Certified bond orders and charges of the dianion of benzocyclobutadiene in the Hubbard model

The neutral parent is C₈H₆, with the SMILES C1=Cc2ccccc21. Its eight carbons, numbered in that order, have one π orbital each, and the nine bonds are 1–2–…–8, 1–8 and 3–8. The Hamiltonian is H = −t Σ hᵢⱼ + U Σ nᵢ↑nᵢ↓, where hᵢⱼ = Σσ (c†ᵢσ cⱼσ + h.c.) hops along a bond. Here t = 1 and U = 1.5, so energies are in units of t.

Consider the lowest state of this finite lattice model with 10 π electrons and total spin S = Sᶻ = 0, or the equal mixture if there are several. We bound its expectation values of 12 local operators X, such as h₄₅, n₁, n₄↑n₄↓ and S₄·S₅. A bond's order is ⟨hᵢⱼ⟩/2.

Bounds are rounded outwards (lower ones down, upper ones up). Ratios and percentages come from the printed numbers.

The Hückel levels are ±2.356, ±1.477, ±1.095 and ±0.262, so 10 free electrons close a shell below a gap of 0.833. Atom by atom, the frontier orbitals are (0.48, −0.48, −0.36, 0.22, 0.30, −0.30, −0.22, 0.36) at 0.262 and (0.16, 0.16, −0.34, 0.54, −0.26, −0.26, 0.54, −0.34) at 1.095. A Lanczos vector of spin 0 over 3136 determinants shows that the lowest singlet has ⟨H⟩ ≤ −5.3640, against −5.1251 for the best determinant found, a correlation energy of 0.2389. So that singlet's ⟨X⟩ lies between the least and greatest values over all moments that obey its ceiling on ⟨H⟩, make ⟨A†B⟩ a positive semidefinite matrix, and have ⟨A†Z⟩ = 0 for Z = Σnᵢ − 10 and the total Sᶻ and S⁺. They are also invariant under spin rotations and the symmetry (1↔2, 3↔8, 4↔7, 5↔6). A and B run over 1, cᵢσ, nᵢ, nᵢ↑nᵢ↓, cᵢ↑cᵢ↓ and the spins Sᵢ and the families below, together with adjoints, spin-rotated images and i ↔ j.

level | added | moments | ⟨H⟩ ≥ | room under the ceiling | room/correlation energy | seconds for all X
1 | nᵢ↓cᵢ↑ on the 8 atoms | 160 | −5.5994 | 0.2354 | 99% | 1.7
2 | Sᶻᵢcⱼ↑ + S⁻ᵢcⱼ↓ on the 9 bonds; Sᶻᵢcₖ↑ + S⁻ᵢcₖ↓ on the 10 pairs i, k two bonds apart | 653 | −5.4123 | 0.0483 | 20% | 13
3 | c†ⱼ↓cᵢ↑cᵢ↓ on the 9 bonds; nᵢcⱼ↑ on the 9 bonds; c†c and cc on all 28 pairs (the D, Q and G conditions) | 1837 | −5.3782 | 0.0142 | 5.9% | 130
4 | stationarity conditions, ⟨[H, A†B]⟩ = 0, true of any eigenstate, for A and B of the form cᵢ↑ or nᵢ↓cᵢ↑ | 1837 | −5.3773 | 0.0133 | 5.6% | 120

Each end of each interval on ⟨X⟩ has its own verified certificate.

X | free electrons | level 1 | level 2 | level 3 | level 4 | symmetry-averaged trial state
h₁₂ | 0.858 | [0.38, 1.53] | [0.66, 1.15] | [0.771, 1.034] | [0.873, 0.935] | 0.904
h₁₈ | 1.121 | [0.59, 1.41] | [0.95, 1.27] | [1.050, 1.207] | [1.104, 1.153] | 1.133
h₃₄ | 1.142 | [0.69, 1.43] | [0.95, 1.28] | [1.032, 1.205] | [1.100, 1.138] | 1.121
h₃₈ | 0.590 | [0.00, 1.21] | [0.26, 0.78] | [0.364, 0.635] | [0.474, 0.526] | 0.498
h₄₅ | 1.389 | [0.79, 1.60] | [1.12, 1.48] | [1.220, 1.409] | [1.294, 1.340] | 1.325
h₄₅ − h₃₈ | 0.799 | [−0.12, 1.29] | [0.49, 1.05] | [0.673, 0.956] | [0.780, 0.850] | 0.827
n₁ | 1.469 | [1.10, 1.61] | [1.28, 1.52] | [1.3400, 1.4637] | [1.3885, 1.4150] | 1.4050
n₄ | 1.097 | [0.93, 1.45] | [1.03, 1.27] | [1.0775, 1.2008] | [1.1276, 1.1520] | 1.1370
n₁↑n₁↓ | 0.539 | [0.19, 0.63] | [0.356, 0.548] | [0.4078, 0.5096] | [0.4462, 0.4724] | 0.4633
n₄↑n₄↓ | 0.301 | [0.11, 0.49] | [0.200, 0.358] | [0.2348, 0.3190] | [0.2670, 0.2882] | 0.2776
S₃·S₈ | −0.033 | [−0.59, 0.59] | [−0.117, 0.037] | [−0.056, 0.010] | [−0.047, 0.002] | −0.020
S₄·S₅ | −0.181 | [−0.57, 0.57] | [−0.303, −0.144] | [−0.2626, −0.1834] | [−0.2350, −0.2077] | −0.2223

Level 1 proves that atom 1 has a negative π charge. Level 2 proves that bond 4–5 has a higher order than 3–8 and that atom 4 has a negative π charge. Level 3 proves that the interaction lowers ⟨S₄·S₅⟩. Level 4 proves that the interaction lowers ⟨n₄↑n₄↓⟩. Subtracting level 4's intervals of h₄₅ and h₃₈ would give [0.768, 0.866], 1.40 times as wide as bounding the difference itself. Stationarity narrows the intervals by 26% for S₃·S₈ up to 81% for h₃₈.

A worse trial state raises the ceiling. At level 3 the interval for h₃₈ then grows like this:

ceiling raised by | room | interval | width/√room
0 | 0.0142 | [0.364, 0.635] | 2.3
0.01 | 0.0242 | [0.321, 0.676] | 2.3
0.04 | 0.0542 | [0.231, 0.761] | 2.3
0.2 | 0.2142 | [−0.040, 1.007] | 2.3

From the first row to the third, the width goes as the room to the power 0.50, near the ½ expected if the least energy at fixed ⟨X⟩ is quadratic in ⟨X⟩.